An electron outside a charged metal sphere

The sphere has radius a = 3 and charge 2, and the electron has ℓ = 8. At height z, with the centrifugal term included, v = 0.25/z − 0.25/(z + 6) − 37.5/(z + 3)² + 2/(z + 3). In atomic units H = −½ d²/dz² + V on the continuum z > 0, with a hard wall at 0 and V = −v. Enclose E, the second level.

Bounds are rounded outwards (lower ones down, upper ones up). Gaps come from the printed numbers.

Near 0, v ≈ 0.25/z − 85/24, and far out v ≈ 2/(z + 3) − 36/(z + 3)² + 13.5/(z + 3)⁴.

Some values, each from the unrounded v:
z | z·v | V
2 | −2.01 | 1.01
5 | −1.54 | 0.309
10 | −0.587 | 0.0587
30 | 0.827 | −0.0276
40 | 1.08 | −0.0270
50 | 1.25 | −0.0249
80 | 1.51 | −0.0189
100 | 1.60 | −0.0160
300 | 1.86 | −0.00621

Temple's E ≥ ⟨H⟩ − variance/(ρ − ⟨H⟩) needs a floor ρ under all but two levels. Counting nodes in a staircase below V gives ρ = −0.01699.

Lehmann's and Ritz's bounds from z (1 + (α − 0.25)z)exp(−αz), with a geometric sequence of α chosen afresh in each row. The moments (uncertified) are Ritz's, and the variance is that of the mixture with the highest Temple bound. Gaps are relative to the binding at the best upper bound.
functions | first α | ratio | ⟨z⟩ | ⟨v⟩ | variance | lower | upper | gap/binding | seconds, given the α
2 | 0.046 | 1.2 | 81.6 | 0.0172 | – | no bound | −0.01622 | – | 0.02
3 | 0.055 | 1.3 | 72.1 | 0.0184 | 1.2e-5 | −0.0242 | −0.0173 | 0.34 | 0.02
4 | 0.08 | 1.2 | 63.6 | 0.0211 | 9.6e-6 | −0.0233 | −0.0192 | 0.20 | 0.03
6 | 0.1 | 1.2 | 57.8 | 0.0223 | 7.9e-7 | −0.02012 | −0.01985 | 0.013 | 0.04
9 | 0.09 | 1.2 | 54.2 | 0.0230 | 9.8e-8 | −0.020014 | −0.020001 | 6.5e-4 | 0.05
13 | 0.05 | 1.2 | 54.0 | 0.0231 | 8.5e-10 | −0.02000594 | −0.02000567 | 1.3e-5 | 0.07
18 | 0.03 | 1.2 | 54.0 | 0.0231 | 1.3e-11 | −0.0200057321 | −0.0200057276 | 2.2e-7 | 0.1

So −0.0200057321 ≤ E ≤ −0.0200057276. Half of the variance comes from z < 70 with three functions, and from z < 86 with 18. The state is bound by about 544 meV, 2.9 nm above the wall on average.

Some low levels:
level | lower | upper
1 | −0.024699 | −0.024698
2 | −0.020006 | −0.020005
3 | −0.016537 | −0.016532
4 | −0.013909 | −0.013891